A gap from dropping squares of the density: two C–H σ bonds of tert-butyl chloride with its C4–H14 bond stretched to 2.00 Å

tert-butyl chloride (C₄H₉Cl, SMILES CC(C)(C)Cl, with its heavy atoms numbered from the left), with its C4–H14 bond stretched from 1.09 to 2.00 Å. Bond lengths in Å: C4–H12 1.09. We keep 4 electrons in 4 localized RHF/6-31G orbitals, and freeze the other 46. Filled in the mean field: 1 = σ(C4–H12), 2 = σ(C4–H14). Empty: 3 = σ*(C4–H14), 4 = σ*(C4–H12).
H = Σ h_pq E_pq + ½ Σ (pq|rs) (E_pq E_rs − δ_qr E_ps), where E_pq = a†_p↑ a_q↑ + a†_p↓ a_q↓. It is defined by these rounded integrals, in millihartree, with h_pq = h_qp and (pq|rs) = (qp|rs) = (rs|pq). Any others are small, and are set to zero.
h11 = −2047, h22 = −1494, h33 = −1358, h44 = −1146, h12 = −55, h13 = −36, h14 = −113, h23 = −209, h24 = −35, h34 = −46
(11|11) = 690, (11|22) = 328, (11|33) = 381, (11|44) = 637, (22|22) = 461, (22|33) = 466, (22|44) = 323, (33|33) = 510, (33|44) = 377, (44|44) = 638
(12|12) = 16, (13|13) = 24, (14|14) = 158, (23|23) = 163, (24|24) = 12, (34|34) = 19
(11|12) = −3, (11|13) = −2, (11|14) = 3, (11|23) = 124, (11|24) = 24, (11|34) = 6, (22|12) = 20, (22|13) = 21, (22|14) = 59, (22|23) = −19, (22|34) = 8, (33|12) = 17, (33|13) = 18, (33|14) = 86, (33|23) = 11, (33|34) = 3, (44|12) = −6, (44|13) = −3, (44|14) = −15, (44|23) = 123, (44|24) = 20, (44|34) = 1
(12|13) = 19, (12|14) = 13, (12|23) = 4, (12|24) = 9, (12|34) = 13, (13|14) = 8, (13|23) = 3, (13|24) = 12, (13|34) = 18, (14|23) = 44, (14|24) = −10, (14|34) = −6, (23|24) = 5, (23|34) = −5, (24|34) = 14

The aim is a proved window on the lowest singlet level, with a gap that comes from an operator below H whose levels can be written down. The exact low levels and their states were computed first, by diagonalization. No proof relies on them, but they were used to pose the problem, and help to choose where to start, which bounds to try or keep and when to stop. A ket such as |2ud0⟩ is the normalized, spin-adapted configuration with those occupations n1, n2, …, where u and d are single electrons that raise and lower the running spin by ½ (Condon–Shortley phases, creators in orbital order). Numbers are shown rounded, so 0.00 need not be exactly zero, and bounds are rounded outwards. Any number whose inputs aren't all shown comes from unrounded values, and a list of the lowest or largest may stop within a tie.

Setting up
E₁ ≤ E₂ ≤ … are the levels of H on the 20 singlet configurations of 4 electrons.
Measure energies from ⟨2200|H|2200⟩ = 2h11 + 2h22 + (11|11) + (22|22) + 4(11|22) − 2(12|12) = −2·2047 − 2·1494 + 690 + 461 + 4·328 − 2·16 = −4651. The mean field of |2200⟩, F_pq = h_pq + Σ_r n_r [(pq|rr) − ½(pr|rq)], has F11 = −717, F22 = −393, F33 = 149, F44 = 604, F12 = −38 and F34 = −31, with the rest at most 1 in size.
The lowest diagonal energies:
  |2200⟩ at 0
  ⟨2ud0|H|2ud0⟩ = F33 − F22 − (22|33) + 2(23|23) = 149 + 393 − 466 + 2·163 = 402 (σ(C4–H14) → σ*(C4–H14))
  ⟨2020|H|2020⟩ = 2F33 − 2F22 + (22|22) + (33|33) − 4(22|33) + 2(23|23) = 2·149 + 2·393 + 461 + 510 − 4·466 + 2·163 = 517 (σ(C4–H14)² → σ*(C4–H14)²)
  |u2d0⟩ at 533, |2u0d⟩ at 698

A trial state for E₁
Let ψ be the normalized lowest state in a trial space of selected configurations, with the mean μ (an upper bound), the residual r = (H − μ)ψ and the variance σ² = |r|². Select |2200⟩. Then μ = 0.0 and σ² = 58900. Adding a configuration f, with residual r and Δ = H_ff − μ, should lower μ by the second-order gain √(Δ²/4 + r²) − Δ/2 ≈ r²/Δ. Each addition cancels its share of σ², but brings new residuals.
Candidates to add:
  |2020⟩: r = 163, Δ = 517, gain 47, share 45%
  |uudd⟩: r = 55, Δ = 1261.5, gain 2.4, share 5%
  |udud⟩: r = −56, Δ = 974.5, gain 3.2, share 5%
  |0202⟩ (σ(C4–H12)² → σ*(C4–H12)²): r = 158, Δ = 1738, gain 14, share 42%
Add |2020⟩ and |0202⟩, the best two of these for μ. Then μ = −59.9 and σ² = 7940. If the first level is E and the second is at least β > μ, then ⟨(H − E)(H − β)⟩ ≥ 0 gives Temple's bound E ≥ μ − σ²/(β − μ), whose last term is the loss.

Dropping every square
For any occupations ν, put ρ_pp = n_p − ν_p and, for p < q, ρ_pq = E_pq + E_qp. With a and b running over these pairs, H = c + Σ u_a ρ_a + W, where W = ½ Σ (a|b) ρ_a ρ_b and u_pq = h_pq + Σ_r [ν_r (pq|rr) − ½(pr|rq)]. Any part of W with a positive definite matrix is a sum of squares and can be dropped, as in Onsager's argument.
Take ν from |2200⟩, so that u_pq = F_pq + ½ Σ_r (ν_r − 1)(pr|rq):
  u11 = −717 + ½(690 + 16 − 24 − 158) = −455
  u22 = −393 + ½(16 + 461 − 163 − 12) = −242
  u33 = 149 + ½(24 + 163 − 510 − 19) = −22
  u44 = 604 + ½(158 + 12 − 19 − 638) = 360.5
  u12 = −26, u13 = −5, u14 = 3.5, u23 = −11.5, u24 = −1, u34 = −26.5
There W has the mean ½ Σ (pq|pq)⟨ρ_pq²⟩ = 24 + 158 + 163 + 12 = 357, so c = −357. The rounded matrix (a|b) is positive definite, by an exact check, once 0.5 is added to each (pq|pq) with p < q. As ρ_pq² ≤ 4, this shows that W ≥ −½·0.5·4·6 = −6. That leaves the one-electron operator 1031 + Σ u_pq E_pq. Rotating the orbitals to diagonalize u turns its diagonal into −458.2, −239.4, −23.2 and 362.3. The lowest fillings in this sector:
  2200, one singlet: 1031 − 2·458.23 − 2·239.4 = −364.3
  2110, one singlet: −364.3 + 239.4 − 23.2 = −148.1
  2020, one singlet: −364.3 + 2·239.42 − 2·23.19 = 68.2
So E₁ ≥ −365 and E₂ ≥ −149. With β = −149, which isn't above μ, there's no bound yet.

Keeping squares within bonds
To keep more, split the orbitals into pieces, and keep back from W some squares within single pieces. Borrow ½ε ρ_pq² for each pair across pieces, with ε the least whole number that makes the rest positive definite given Σ ρ_pp = 0. For such a pair u ρ_pq − ½ε ρ_pq² ≥ −(|u| + ε) m, where m can be n_p + n_q, 2 or 4 − n_p − n_q, and we take these for ν_p + ν_q below, at and above 2. What remains is a sum of independent pieces, whose levels add.
The pieces are (1,4) and (2,3). With nothing kept, ε = 1 and level 2 is β = −208, with the second singlet of (2,3). Each round scans a grid of multiples for each square, and a grid of changes to all of them at once. Each row is the best of one scan.
Changing these multiples of squares, with any others as they were (a negative one is borrowed):
  40(ρ14 − 0.1(ρ44 − ρ11))²: ε = 2, β = −138
  35(ρ23 + 0.1(ρ33 − ρ22))²: ε = 1, β = −67
  −100(ρ11 + ρ44)²: ε = 1, β = −208
  25(ρ14 − 0.1(ρ44 − ρ11))², 25(ρ23 + 0.1(ρ33 − ρ22))² and −50(ρ11 + ρ44)²: ε = 1, β = −58
Keep 25(ρ14 − 0.1(ρ44 − ρ11))², 25(ρ23 + 0.1(ρ33 − ρ22))² and −50(ρ11 + ρ44)². Level 2 then has the second singlet of (2,3).
Changing these multiples of squares:
  35(ρ14 − 0.1(ρ44 − ρ11))²: ε = 3, β = −51
  35(ρ23 + 0.1(ρ33 − ρ22))²: ε = 3, β = −31
  −100(ρ11 + ρ44)²: ε = 1, β = −58
  30(ρ14 − 0.1(ρ44 − ρ11))², 30(ρ23 + 0.1(ρ33 − ρ22))² and −75(ρ11 + ρ44)²: ε = 2, β = −35
Keep 35(ρ23 + 0.1(ρ33 − ρ22))². Level 2 then has the second singlet of (2,3).
Changing these multiples of squares:
  20(ρ14 − 0.1(ρ44 − ρ11))²: ε = 2, β = −34
  30(ρ23 + 0.1(ρ33 − ρ22))²: ε = 2, β = −44
  −75(ρ11 + ρ44)²: ε = 2, β = −25
  30(ρ14 − 0.1(ρ44 − ρ11))², 40(ρ23 + 0.1(ρ33 − ρ22))² and −100(ρ11 + ρ44)²: ε = 9, β = −77
Keep −75(ρ11 + ρ44)². Level 2 then has the second singlet of (2,3). Another round finds nothing worth keeping.
Keeping 25(ρ14 − 0.1(ρ44 − ρ11))² + 35(ρ23 + 0.1(ρ33 − ρ22))² − 75(ρ11 + ρ44)², an exact check allows ε = 2. The pairs across pieces take c to −377 and the u_pp to −427, −214, −50.5 and 332. Each piece's levels, for 0, 1, 2, … electrons:
  (1,4): 555; 377, 1138; singlets 48, 860, 1574 and triplet 760; 282, 1043; 365
  (2,3): 429; 249, 416; singlets 56, 304, 418 and triplet 165; −15, 151; −100
The lowest sums that can be a singlet:
  nothing excited: −377 + 48.36 + 55.55 = −273.1
  the second singlet of (2,3): −377 + 48.36 + 303.96 = −24.7
  one electron in (1,4) and three electrons in (2,3): −377 + 377 − 15 = −15.0
So E₁ ≥ −274 and E₂ ≥ −25. With β = −25, E₁ ≥ −59.9 − 7940/34.9 = −288.
Keeping the Coulomb terms was also tried, but no try beats the β = −228.5 of a diagonal bound without them (computed), so it isn't used. Treating the lowest few configurations exactly was also tried, and gives β = 271 in the best try (computed), but the simpler bounds above are kept.

Improving the trial state for E₁
Candidates to add:
  |20ud⟩: r = 0.27·55 + 0.959·7.1 = 21.7, Δ = 1053, gain 0.45, share 6%
  |uudd⟩ (σ(C4–H12) σ(C4–H14) → σ*(C4–H14) σ*(C4–H12)): r = 0.959·55 − 0.27·76 − 0.084·76 = 26, Δ = 1321, gain 0.51, share 9%
  |udud⟩: r = −0.959·56 + 0.27·18 + 0.084·18 = −47.3, Δ = 1034, gain 2.2, share 28%
  |ud02⟩: r = 0.959·14 + 0.084·52 = 18, Δ = 1610, gain 0.20, share 4%
  |0220⟩: r = 0.959·24 − 0.27·16 − 0.084·19 = 17, Δ = 1516, gain 0.19, share 4%
  |0022⟩ (σ(C4–H12)² σ(C4–H14)² → σ*(C4–H14)² σ*(C4–H12)²): r = −0.271·158 − 0.084·163 = −56.5, Δ = 2321, gain 1.4, share 40%
Add all but |uudd⟩ and |ud02⟩, the best four of these for the window. Then μ = −64.2 and σ² = 1300. So E₁ ≥ −64.15 − 1300/39.15 = −97.4. Choosing by gain gives μ = −64.1, σ² = 1381, E₁ ≥ −99.5. From here, aim for a window of at most 2 on E₁.
The largest |r| are 18 on |u02d⟩, 16 on |uudd⟩ and 16 on |ud02⟩. Totals above each cut:
  above 10: five configurations, gain 0.96, share 89%
  above 5: eight configurations, gain 1.0, share 98%
  above 1: 12 configurations, gain 1.1, share 99.94%
This step's goal is to bring the window on E₁ below 1.8. Of the cuts on |r| that were tried (10 and 5), take the highest that meets the goal. Add all above 5, and then any whose new residuals are above it, which takes the trial space from seven to 16 configurations. Then μ = −65.21 and σ² = 45.1. So E₁ ≥ −65.205 − 45.1/40.2 = −66.33.

Result
So E₁ lies in [−66.33, −65.2], a window of 1.13. Diagonalization gives E₁ = −65.256 and E₂ = 356 (computed).
Temple's loss with each β, for the states with σ² = 7940 and 45.1:
  no squares kept, β = −149: no bound
  squares within bonds, β = −25: 230 and 1.1
  the exact E₂, β = 356: 19 and 0.11

A second case: two C–H σ bonds of tert-butyl chloride with its C4–H14 bond stretched to 1.45 Å

tert-butyl chloride (C₄H₉Cl, SMILES CC(C)(C)Cl, with its heavy atoms numbered from the left), with its C4–H14 bond stretched from 1.09 to 1.45 Å. Bond lengths in Å: C4–H12 1.09. We keep 4 electrons in 4 localized RHF/6-31G orbitals, and freeze the other 46. Filled in the mean field: 1 = σ(C4–H12), 2 = σ(C4–H14). Empty: 3 = σ*(C4–H14), 4 = σ*(C4–H12).
Now H has these integrals:
h11 = −2106, h22 = −1816, h33 = −1369, h44 = −1219, h12 = −111, h13 = −49, h14 = −140, h23 = −192, h24 = −45, h34 = −39
(11|11) = 685, (11|22) = 373, (11|33) = 396, (11|44) = 635, (22|22) = 564, (22|33) = 552, (22|44) = 373, (33|33) = 581, (33|44) = 399, (44|44) = 637
(12|12) = 17, (13|13) = 21, (14|14) = 158, (23|23) = 161, (24|24) = 16, (34|34) = 20
(11|12) = 10, (11|13) = 4, (11|14) = −2, (11|23) = 109, (11|24) = 25, (11|34) = 9, (22|12) = 23, (22|13) = 26, (22|14) = 77, (22|23) = −7, (22|24) = 5, (22|34) = 7, (33|12) = 18, (33|13) = 21, (33|14) = 92, (33|23) = −4, (33|24) = 3, (33|34) = 3, (44|12) = 6, (44|13) = 1, (44|14) = −14, (44|23) = 112, (44|24) = 19, (44|34) = 3
(12|13) = 18, (12|14) = 11, (12|23) = 7, (12|24) = 13, (12|34) = 15, (13|14) = 7, (13|23) = −1, (13|24) = 14, (13|34) = 18, (14|23) = 43, (14|24) = −7, (14|34) = −6, (23|24) = 4, (23|34) = −3, (24|34) = 16

The aim is a proved window on the lowest singlet level, with a gap that comes from an operator below H whose levels can be written down. Again the exact levels and states were used to pose the problem, and help to choose where to start, which bounds to try or keep and when to stop.

Setting up
E₁ ≤ E₂ ≤ … are the levels of H on the 20 singlet configurations of 4 electrons.
Measure energies from ⟨2200|H|2200⟩ = 2h11 + 2h22 + (11|11) + (22|22) + 4(11|22) − 2(12|12) = −2·2106 − 2·1816 + 685 + 564 + 4·373 − 2·17 = −5137. The mean field of |2200⟩ has F11 = −692, F22 = −523, F33 = 345, F44 = 623, F12 = −78 and F34 = −18, with the rest at most 1 in size.
The lowest diagonal energies:
  |2200⟩ at 0
  ⟨2ud0|H|2ud0⟩ = F33 − F22 − (22|33) + 2(23|23) = 345 + 523 − 552 + 2·161 = 638 (σ(C4–H14) → σ*(C4–H14))
  ⟨u2d0|H|u2d0⟩ = F33 − F11 − (11|33) + 2(13|13) = 345 + 692 − 396 + 2·21 = 683 (σ(C4–H12) → σ*(C4–H14))
  |2u0d⟩ at 805, |2020⟩ at 995, |u20d⟩ at 996

A trial state for E₁
Select |2200⟩. Then μ = 0.0 and σ² = 57600.
Candidates to add:
  |2020⟩ (σ(C4–H14)² → σ*(C4–H14)²): r = 161, Δ = 995, gain 25, share 45%
  |uudd⟩: r = 50, Δ = 1496, gain 1.7, share 4%
  |udud⟩: r = −57, Δ = 1214, gain 2.7, share 6%
  |0202⟩ (σ(C4–H12)² → σ*(C4–H12)²): r = 158, Δ = 1728, gain 14, share 43%
Add |2020⟩ and |0202⟩, the best two of these for μ. Then μ = −39.19 and σ² = 6560.

Dropping every square
Take ν from |2200⟩, so that u_pq = F_pq + ½ Σ_r (ν_r − 1)(pr|rq):
  u11 = −692 + ½(685 + 17 − 21 − 158) = −430.5
  u22 = −523 + ½(17 + 564 − 161 − 16) = −321
  u33 = 345 + ½(21 + 161 − 581 − 20) = 135.5
  u44 = 623 + ½(158 + 16 − 20 − 637) = 381.5
  u12 = −78 + ½(10 + 23 + 1 + 7) = −57.5
  u13 = −2, u14 = 2.5, u23 = 0.5, u24 = −1, u34 = −15.5
There W has the mean ½ Σ (pq|pq)⟨ρ_pq²⟩ = 21 + 158 + 161 + 16 = 356, so c = −356. The matrix (a|b) is positive definite, by an exact check, so W ≥ 0. That leaves the one-electron operator 1147 + Σ u_pq E_pq. Rotating the orbitals to diagonalize u turns its diagonal into −455.2, −296.4, 134.5 and 382.5. The lowest fillings in this sector:
  2200, one singlet: 1147 − 2·455.16 − 2·296.36 = −356.0
  2110, one singlet: −356.0 + 296.4 + 134.5 = 74.9
  1210, one singlet: −356.03 + 455.2 + 134.5 = 233.7
So E₁ ≥ −357 and E₂ ≥ 74. With β = 74, E₁ ≥ −39.19 − 6560/113 = −98.

Keeping squares within bonds
The pieces are (1,4) and (2,3). With nothing kept, ε = 0 and level 2 is β = 21, with the second singlet of (2,3).
Changing these multiples of squares:
  35ρ14²: ε = 1, β = 82
  40ρ23²: ε = 1, β = 165
  −100(ρ11 + ρ44)²: ε = 0, β = 21
  25ρ14² and 25ρ23²: ε = 0, β = 170
Keep 25ρ14² and 25ρ23². Level 2 then has the second singlet of (2,3). Another round finds nothing worth keeping.
Keeping 25ρ14² + 25ρ23², an exact check allows ε = 0. The pairs across pieces take c to −362 and the u_pp to −373, −263.5, 120 and 366. Each piece's levels, for 0, 1, 2, … electrons:
  (1,4): 746; 398, 1137; singlets 48, 839, 1530 and triplet 739; 391, 1130; 732
  (2,3): 527; 288, 672; singlets 47, 483, 820 and triplet 383.5; 145, 529; 240
The lowest sums that can be a singlet:
  nothing excited: −362 + 48 + 47 = −267.0
  the second singlet of (2,3): −362 + 48.3 + 483.5 = 169.8
  one electron in (1,4) and three electrons in (2,3): −362 + 398 + 145 = 181.0
So E₁ ≥ −267 and E₂ ≥ 169. With β = 169, E₁ ≥ −39.19 − 6560/208 = −70.8.

Keeping the Coulomb terms
For a diagonal bound, keep back C = ½κ Σ (pp|qq) ρ_pp ρ_qq − ½η Σ ρ_pp² from W, and borrow ½ε ρ_pq² for each p < q, with ε large enough that the rest is positive definite given Σ ρ_pp = 0. Since ρ_pq is at most m = 2 − |n_p + n_q − 2| in size, H is at least the diagonal B = c + Σ u_pp ρ_pp + C − Σ |u_pq| m − ½ε Σ m². Scan 21 pairs of κ and η. With β for level 2 of B, these rows have the best pair and some others:
  κ = 0 and η = 0: ε = 0, β = 18.5
  κ = 0.5 and η = 0: ε = 14, β = −55
  κ = 0.8 and η = 0: ε = 204, β = −1654
  κ = 1 and η = 5: ε = 4483, β = −53002
  κ = 1 and η = 10: ε = 2183.5, β = −25418
  κ = 1 and η = 20: ε = 1033.5, β = −11638
  κ = 1 and η = 40: ε = 458.5, β = −4778
With κ = 0 and η = 0, an exact check allows ε = 0, and B is lowest in this sector for these occupations:
  2200, one singlet: −356 + 0 + 0 − 12 + 0 = −368
  2110, one singlet: −356 + 456.5 + 0 − 82 + 0 = 18.5
  1210, one singlet: −356 + 566 + 0 − 82 + 0 = 128
So E₁ ≥ −368 and E₂ ≥ 18. With β = 18, E₁ ≥ −39.19 − 6560/57.2 = −154.

Giving the squares back to the lowest configurations
On |2200⟩, |2ud0⟩, |u2d0⟩ and |2u0d⟩, B is −368, 18.5, 128 and 264.5, whereas H_ff is 0, 638, 683 and 805. On the rest, B ≥ 373. Of six such sets of lowest configurations that were tried, this one best combines a wide gap with a small matrix.
Let i and j run over a model space, and on the span of the other configurations let H be at least a diagonal matrix with entries b_f > e. Completing the square in their amplitudes folds them into the effective Hamiltonian M_ij = H_ij − Σ_f H_if H_fj/(b_f − e) (Löwdin's partitioning). As H − e has no more negative eigenvalues than M − e, and M falls as e rises, level k is at least the lesser of e and M's k-th eigenvalue.
Fold into |2200⟩, |2ud0⟩, |u2d0⟩ and |2u0d⟩, with b_f = B_f and e = 335. This e is a round value near the best one, which was found numerically. The largest terms:
  |2020⟩: couplings 161, 5.7, −9.9, −4.2; H_ff = 995, b_f − e = 70
  |20ud⟩: couplings 5.7, −6, −13, 136; H_ff = 1324, b_f − e = 316
  |u20d⟩: couplings −1.4, 71, −13, 58; H_ff = 996, b_f − e = 39
  |ud20⟩: couplings 1.4, 12, 130, −18; H_ff = 1162, b_f − e = 179.5
  |02ud⟩: couplings 9.9, −11, 111, −18; H_ff = 1573, b_f − e = 535
  |0202⟩: couplings 158, 0, −8.5, −16; H_ff = 1728, b_f − e = 781
Then:
  M11 = 0 − 161²/70 − 158²/781 − 57²/419.5 − … = −418
  M22 = 638 − 71²/39 − 158²/1307.5 − 72²/952 − … = 479
  M33 = 683 − 130²/179.5 − 111²/535 − 13²/39 − … = 555
  M44 = 805 − 58²/39 − 136²/316 − 105²/671.5 − … = 637
  M24 = −17 − 71·58/39 + 6·136/316 + 12·18/179.5 + … = −119
M's lower triangle:
  |2200⟩: −418
  |2ud0⟩: −11, 479
  |u2d0⟩: 22, 78, 555
  |2u0d⟩: 11, −119, 55, 637
Its eigenvalues are −419, 367, 602 and 702. So E₂ ≥ 335. With β = 335, E₁ ≥ −39.19 − 6560/374 = −56.8.

Improving the trial state for E₁
Candidates to add:
  |uudd⟩ (σ(C4–H12) σ(C4–H14) → σ*(C4–H14) σ*(C4–H12)): r = 0.984·50.23 − 0.153·74.5 − 0.088·74.5 = 31.47, Δ = 1535, gain 0.645, share 15%
  |udud⟩: r = −0.984·57 + 0.15·13 + 0.088·13 = −53, Δ = 1253, gain 2.2, share 43%
  |ud02⟩: r = 0.984·9.9 + 0.088·97.6 = 18.3, Δ = 1685, gain 0.20, share 5%
  |0022⟩ (σ(C4–H12)² σ(C4–H14)² → σ*(C4–H14)² σ*(C4–H12)²): r = −0.1532·158 − 0.088·161 = −38.4, Δ = 2774, gain 0.53, share 22%
Add |uudd⟩, |udud⟩ and |0022⟩, the best three of these for the window. Then μ = −42.34 and σ² = 1140. So E₁ ≥ −42.34 − 1135/377.3 = −45.35.

Result
So E₁ lies in [−45.35, −42.34], a window of 3.01. Diagonalization gives E₁ = −43.069 and E₂ = 556 (computed).
Temple's loss with each β, for the states with σ² = 6560 and 1140:
  no squares kept, β = 74: 58 and 9.8
  squares within bonds, β = 169: 32 and 5.4
  Coulomb terms, β = 18: 110 and 19
  folding, β = 335: 18 and 3.0
  the exact E₂, β = 556: 11 and 1.9